Temple–Kato bounds from the top down for a well between two plateaus

A particle on the line has H = −d²/dx² + V with V = 12 tanh⁴x + (1/2) tanh³x (ħ²/2m = 1). E₀ < E₁ < … are its levels. Starting from a crude lower bound on E₂, enclose E₁ and then E₀.

Bounds are rounded outwards (lower ones down, upper ones up). Gaps and percentages come from the rounded numbers as printed.

Put t = tanh x ∈ (−1, 1), so that t′ = 1 − t² and V = 12t⁴ + t³/2, which tends to 23/2 on the left and 25/2 on the right.

Let E₂ mean the edge of the continuum if there is no third level. The Rosen–Morse potential V₀ = 130t²/9 + 2t/9 has levels eₙ = 130/9 − (10/3 − n)² − (1/81)/(10/3 − n)² while 10/3 − n > 1/3, and a continuum from 128/9. Since
  V − V₀ + 9/2 = 12t⁴ + t³/2 − 130t²/9 − 2t/9 + 9/2 = 12(t² + t/48 − 3/5)² + (t + 1)(367/2880 − 143t/2880) + 757/14400 ≥ 0
min–max gives E₂ ≥ 1823/144 − 9/2 = 1175/144 > 8.

Write η for a state's mean energy and σ² for its variance. For χ = tφ with φ = sech²x, (H − 6)χ = (12t⁵ + t⁴/2 − 12t³ + 2t)φ. Averaging over the normalized φ², (n + 4)⟨tⁿ⁺¹⟩ = n⟨tⁿ⁻¹⟩, so ⟨t²⟩ = 1/5, ⟨t⁴⟩ = 3/35, ⟨t⁵⟩ = 0, ⟨t⁶⟩ = 1/21, ⟨t⁷⟩ = 0, ⟨t⁸⟩ = 1/33, ⟨t⁹⟩ = 0 and ⟨t¹⁰⟩ = 3/143. Then
  ‖χ‖² = ⟨t²⟩ = 1/5
  (χ, (H − 6)χ) = ⟨12t⁶ + t⁵/2 − 12t⁴ + 2t²⟩ = 4/7 − 36/35 + 2/5 = −2/35
  ‖(H − 6)χ‖² = ⟨144t¹⁰ + 12t⁹ − 1151t⁸/4 − 12t⁷ + 192t⁶ + 2t⁵ − 48t⁴ + 4t²⟩ = 432/143 − 1151/132 + 64/7 − 144/35 + 4/5 = 709/5460
so η₁ = 6 + (−2/35)/(1/5) = 40/7 and σ₁² = (709/5460)/(1/5) − (2/7)² = 4339/7644. As (H − E₁)(H − 8) ≥ 0, E₁ ≥ 40/7 − (4339/7644)/(8 − 40/7) = 13643/2496 > 5.465.

Now E₁ ≥ 16/3 serves in Temple's inequality for the lowest level. For ψ = φ = (sech x)^(5/2), (H − 5/2)ψ = (12t⁴ + t³/2 − 35t²/4)φ. Averaging over the normalized φ², (n + 5)⟨tⁿ⁺¹⟩ = n⟨tⁿ⁻¹⟩, so ⟨t²⟩ = 1/6, ⟨t³⟩ = 0, ⟨t⁴⟩ = 1/16, ⟨t⁵⟩ = 0, ⟨t⁶⟩ = 1/32, ⟨t⁷⟩ = 0 and ⟨t⁸⟩ = 7/384. Then
  (ψ, (H − 5/2)ψ) = ⟨12t⁴ + t³/2 − 35t²/4⟩ = 3/4 − 35/24 = −17/24
  ‖(H − 5/2)ψ‖² = ⟨144t⁸ + 12t⁷ − 839t⁶/4 − 35t⁵/4 + 1225t⁴/16⟩ = 21/8 − 839/128 + 1225/256 = 219/256
so η = 5/2 − 17/24 = 43/24 and σ² = 219/256 − (17/24)² = 815/2304. Thus E₀ ≥ 43/24 − (815/2304)/(16/3 − 43/24) = 2761/1632 > 1.691.

Since E₀ ≤ 43/24, also (H − 43/24)(H − E₁) ≥ 0, and χ gives Kato's E₁ ≤ 40/7 + (4339/7644)/(40/7 − 43/24) = 50194/8567 < 5.859.

So 1.691 ≤ E₀ ≤ 1.792, a gap of 5.7% of the zero-point energy. Numerically (uncertified) E₀ ≈ 1.7691. On the same scale the lower bound misses it by 4.4%, and the upper by 1.3%. The interval 5.465 ≤ E₁ ≤ 5.859, around the numerical 5.6764, is 10% of the numerical spacing.